Bounds on the charge gap of a ring of 6 sites in the Hubbard model

The six sites have one orbital each, and the six bonds are 1–2–3–4–5–6 and 1–6. The Hamiltonian is H = −t Σ hᵢⱼ + U Σ nᵢ↑nᵢ↓, where hᵢⱼ = Σσ (c†ᵢσ cⱼσ + h.c.) hops along a bond. Here t = 1 and U = 6, so energies are in units of t.

E(N) is the lowest energy of this finite lattice model with N electrons and any spin. We bound Δ = E(7) + E(5) − 2E(6).

Bounds are rounded outwards (lower ones down, upper ones up, after a tiny safety margin that can shift even round values). Differences and percentages come from the printed numbers.

The one-electron levels are ±2 and ±1 (twice), so six free electrons close a shell below a gap of 2.000. The graph is bipartite, so particle–hole symmetry gives E(7) = E(5) + 6.

energy | N = 5 | N = 6 | N = 7 | second difference
free electrons | −7.000 | −8.000 | −7.000 | 2.000
least interaction energy | 0 | 0 | 6 | 6
best determinant found (upper bounds) | −2.782 | −1.947 | 3.218 | 4.330
Lanczos vector (upper bounds) | −3.748 | −2.648 | 2.252 | 3.800

The Lanczos vectors have spins 1/2, 0 and 1/2. To prove Δ > 0, lower bounds on E(5) and E(7) must add up to more than 2×(−2.648) = −5.296. For each N we minimize ⟨H⟩ over moments for which ⟨A†B⟩ is a positive semidefinite matrix and ⟨A†(Σnᵢ − N)⟩ = 0, averaging over the 12 permutations of the sites that preserve H, and verify the dual solution in interval arithmetic. For N = 5 and 7 every multiplet has a member with total Sᶻ = ½, so that is fixed too. Operators that lead to an impossible sector are set to annihilate the state. Rung 0 draws A and B from 1, cᵢσ, nᵢ, nᵢ↑nᵢ↓, cᵢ↑cᵢ↓ and the spins Sᵢ, and each later rung adds a family, all together with adjoints, spin-rotated images and i ↔ j.

rung | added | most moments | seconds | E(5) ≥ | E(6) ≥ | E(7) ≥ | Δ ≥ | Δ ≤
0 | – | 33 | 0.1 | −7.001 | −8.001 | −1.001 | −2.706 | 14.506
1 | nᵢ↓cᵢ↑ on the 6 sites | 45 | 0.2 | −4.723 | −3.212 | 1.277 | 1.850 | 4.928
2 | Sᶻᵢcⱼ↑ + S⁻ᵢcⱼ↓ on the 6 bonds | 78 | 0.2 | −4.228 | −2.921 | 1.772 | 2.840 | 4.346
3 | Sᶻᵢcₖ↑ + S⁻ᵢcₖ↓ on the 6 pairs i, k two bonds apart | 129 | 0.2 | −4.158 | −2.795 | 1.842 | 2.980 | 4.094
4 | three-site density matrices, ρ ⪰ 0 on the 6 connected triples | 203 | 0.6 | −3.989 | −2.791 | 2.011 | 3.318 | 4.086
5 | c†ᵢσ cⱼσ′ and cᵢσ cⱼσ′ on the 6 bonds | 236 | 0.6 | −3.988 | −2.788 | 2.012 | 3.320 | 4.080
6 | Sᵢ×Sⱼ on the 6 bonds | 248 | 0.6 | −3.984 | −2.788 | 2.016 | 3.328 | 4.080
7 | nᵢcⱼ↑ on the 6 bonds | 291 | 0.8 | −3.964 | −2.764 | 2.036 | 3.368 | 4.032
8 | the spin-½ parts of c†cc, one factor per site, on the 6 connected triples | 493 | 4.0 | −3.922 | −2.731 | 2.078 | 3.452 | 3.966

Rung 1 is the first to prove Δ > 0. By the last, six electrons are favoured over both 5 and 7 for every chemical potential between −2.648 + 3.922 = 1.274 and 2.078 + 2.648 = 4.726. From rung 2 on, the interaction provably widens the free gap of 2.000. Rung 3 shows that the determinants' 4.330 is too high. The last brackets on the three energies are 0.174, 0.083 and 0.174 wide, which makes that on Δ 0.514 wide, or 14% of the trial states' |Δ|.

Rung 8 gives these bounds when it is told less about the sector.

rung 8 with | E(5) ≥ | E(6) ≥ | E(7) ≥ | Δ ≥ | Δ ≤
no condition on Sᶻ | −3.991 | −2.731 | 2.009 | 3.314 | 3.966
only ⟨Σnᵢ⟩ = N | −3.993 | −2.731 | 2.007 | 3.310 | 3.966

These are some of the last rung's uncertified moments, with the symmetry-averaged trial states' in brackets.

moment | N = 5 | N = 6 | N = 7
⟨n₁⟩ | 0.833 (0.833) | 1.000 (1.000) | 1.167 (1.167)
Σ⟨nᵢ↑nᵢ↓⟩ | 0.229 (0.235) | 0.383 (0.382) | 1.229 (1.235)

Around other electron numbers, rung 8 gives:

N | E(N) ≥ | E(N) ≤ | Δ ≥ | trial Δ | Δ ≤
2 | −3.632 | −3.631 | – | – | –
3 | −4.254 | −4.141 | 0.139 | 0.252 | 0.478
4 | −4.511 | −4.399 | 0.622 | 0.909 | 1.133
5 | −3.922 | −3.748 | 0.254 | 0.449 | 0.797
6 | −2.731 | −2.648 | 3.452 | 3.800 | 3.966
7 | 2.078 | 2.252 | 0.254 | 0.449 | 0.797
8 | 7.489 | 7.601 | 0.620 | 0.909 | 1.133
9 | 13.744 | 13.859 | 0.139 | 0.252 | 0.482
10 | 20.368 | 20.369 | – | – | –